Josephson array with an opposing second harmonic on the diamond lattice: moment bootstrap

On the infinite diamond lattice, each site has a phase θ and an integer charge n = −i∂/∂θ. A site has 4 neighbours. With θ_ij = θ_i − θ_j,
H = ½ Σ n_i² − (1/8) Σ_⟨ij⟩ cos θ_ij + (1/16) Σ_⟨ij⟩ cos 2θ_ij.
Bound the ground-state energy per site, e.

Bounds and proved ranges are rounded outwards (lower ends down, upper ends up). Gaps come from the rounded bounds.

A first lower bound is an uncertainty relation. Let C + iS = (1/8) Σ_j exp i(θ − θ_j) around a site, so that C² + S² ≤ 1/4. For A = n − i(3/4)S, A†A ≥ 0 reads n² ≥ ¾C − (9/16)S². Bounding each cos 2θ_ij by ±1, a site's energy is at least ½n² − ½C − 1/8 ≥ (9/32)C² − (1/8)C − 25/128, so e ≥ −0.210.

Trial states give the upper bounds 0.00001 from a mean-field product with |⟨exp iθ⟩| = 0.001; −0.00593 from a product of clusters of 4 sites.

The bootstrap works with the moments of a large periodic lattice's ground state, which stays a ground state when averaged over the space group, complex conjugation, the global phase and (θ, n) → (−θ, −n). Let 1 be a neighbour of site 0, with a prime for another such neighbour, and average over the choices. Products are Weyl-ordered. Then
e = ½⟨n²⟩ − ¼⟨cos(θ₀ − θ₁)⟩ + (1/8)⟨cos(2θ₀ − 2θ₁)⟩.
Minimizing this under constraints that the ground state obeys gives a lower bound. For any operators O, the matrix ⟨O†O′⟩ is positive (positivity), and ⟨[H, O]⟩ = 0 (stationarity). As no O can lower the energy, the matrix G(O, O′) = ½⟨O†[H, O′] + O′†[H, O]⟩ is positive too (stability). For example,
⟨[H, n₀ exp i(θ₀ − θ₁)]⟩ = −1/16 + (1/16)⟨cos(θ₀ − θ₁)⟩ − (3/16)⟨cos(θ₁ − θ₁′)⟩ − ⟨n₀n₁ cos(θ₀ − θ₁)⟩ + ⟨n₀² cos(θ₀ − θ₁)⟩ + (1/16)⟨cos(2θ₀ − 2θ₁)⟩ − (1/16)⟨cos(3θ₀ − 3θ₁)⟩ + (3/16)⟨cos(θ₀ + θ₁ − 2θ₁′)⟩ + (3/16)⟨cos(2θ₀ − θ₁ − θ₁′)⟩ − (3/16)⟨cos(3θ₀ − θ₁ − 2θ₁′)⟩ = 0
G(n, n) = ¼⟨cos(θ₀ − θ₁)⟩ − ½⟨cos(2θ₀ − 2θ₁)⟩
G(exp(iθ), exp(iθ)) = 1/2
G(n exp(iθ), n exp(iθ)) = 1/8 + (3/2)⟨n²⟩ + ¼⟨cos(θ₀ − θ₁)⟩ − ½⟨cos(2θ₀ − 2θ₁)⟩
G(exp(iθ), n exp(iθ)) = 1/4 + ⟨n²⟩

The first rung is positivity for the operators 1, n₀, and n_j and exp ±iθ_0j for the 4 neighbours j of site 0. Later rungs add stationarity and stability, which grow with the moments in use, and these groups of operators (not counting any that the first rung has):
phases (34 operators): exp iθ, exp 2iθ within two steps
far (36 operators): n and exp iθ_ij on bonds with an end within one step
two-step (36 operators): exp iθ_ik for two-step paths ijk that contain site 0
doubles (44 operators): exp 2iθ_ij on bonds at site 0, and exp ±i(θ_ji + θ_jk) for paths ijk that contain site 0
kicks (26 operators): exp iθ_i times 1, n_i, n_j or exp iθ_ij on the same bonds
currents (16 operators): n_i exp ±iθ_ij there
Each dual certificate is checked in interval arithmetic. Its residual is controlled by a priori bounds from ⟨n²⟩ ≤ 0.76, which holds because e is at most the energy of n = 0.

Each row keeps the earlier constraints. Where there was a choice, the first column shows the gap that each candidate would leave, and the best was taken. Gaps to −0.00593 are relative to the best trial state's gain over the state n = 0, which is 0.00593.
gap if added | added | moments | largest matrix | e ≥ | gap | seconds (other candidates excluded)
– | first rung | 7 | 14 | −0.15860 | 2575% | 0.02
phases 2575%, far 2546%, two-step 2441%, doubles 748%, kicks 578%, currents 610%, stationarity 2575%, stability 2575% | kicks | 18 | 26 | −0.04020 | 578% | 0.02
phases 521%, far 578%, two-step 538%, doubles 578%, currents 569%, stationarity 452%, stability 537% | stationarity | 18 | 26 | −0.03276 | 452% | 0.03
phases 415%, far 452%, two-step 404%, doubles 452%, currents 452%, stability 452% | two-step | 39 | 50 | −0.02991 | 404% | 0.05
phases 391%, far 391%, doubles 404%, currents 377%, stability 401% | currents | 44 | 66 | −0.02828 | 377% | 0.08
phases 372%, far 366%, doubles 326%, stability 364% | doubles | 97 | 110 | −0.02528 | 326% | 0.2
phases 326%, far 303%, stability 288% | stability | 186 | 110 | −0.02302 | 288% | 0.6
phases 288%, far 278% | far | 318 | 146 | −0.02241 | 278% | 1
– | phases | 349 | 146 | −0.02241 | 278% | 1
The last rung has 23 stationarity equations. Its gap is 350% without doubles, 347% without currents, 318% without two-step, 305% without stationarity, 303% without stability, 288% without far and still 278% without kicks or without phases.

Some optimal moments of the first and last rungs follow. They are uncertified, and quantities at an optimum use their unrounded values. Extremizing a moment on the last rung, with the energy held below the best trial state's, proves a range for it. A dash marks a first-rung moment that isn't in e.
moment | first rung | last rung | proved range
⟨n²⟩ | 0.03 | 0.07 | 0.01 to 0.19
⟨cos(θ₀ − θ₁)⟩ | 0.26 | 0.22 | 0.06 to 0.38
⟨n₀n₁⟩ | – | −0.015 | −0.063 to 0.022
⟨cos(2θ₀ − 2θ₁)⟩ | −0.86 | −0.02 | −0.09 to 0.03
At the last optimum, G(exp(iθ), n exp(iθ))² ≤ G(exp(iθ), exp(iθ)) G(n exp(iθ), n exp(iθ)) reads 0.322² ≤ 0.500 × 0.298. In all, −0.02241 ≤ e ≤ −0.00593. Fitted to the last rung's moments, the operator A ≈ n₀ − 0.15i Σ_j sin θ_0j + 0.036i Σ_j sin 2θ_0j has ⟨A†A⟩ = 0.0017 before rounding, against 0.072 for its first term alone, so its square is a nearly tight constraint.

With kicks, stationarity, two-step, currents and doubles added, at other Josephson couplings:
factor | e ≥ | trial state's e | ⟨n²⟩
1/4 | −0.00132 | −0.00038 | 0.0016 to 0.0067
1/2 | −0.0055 | −0.0015 | 0.005 to 0.038
2 | −0.115 | −0.068 | 0.07 to 0.41
4 | −0.362 | −0.302 | 0.24 to 0.56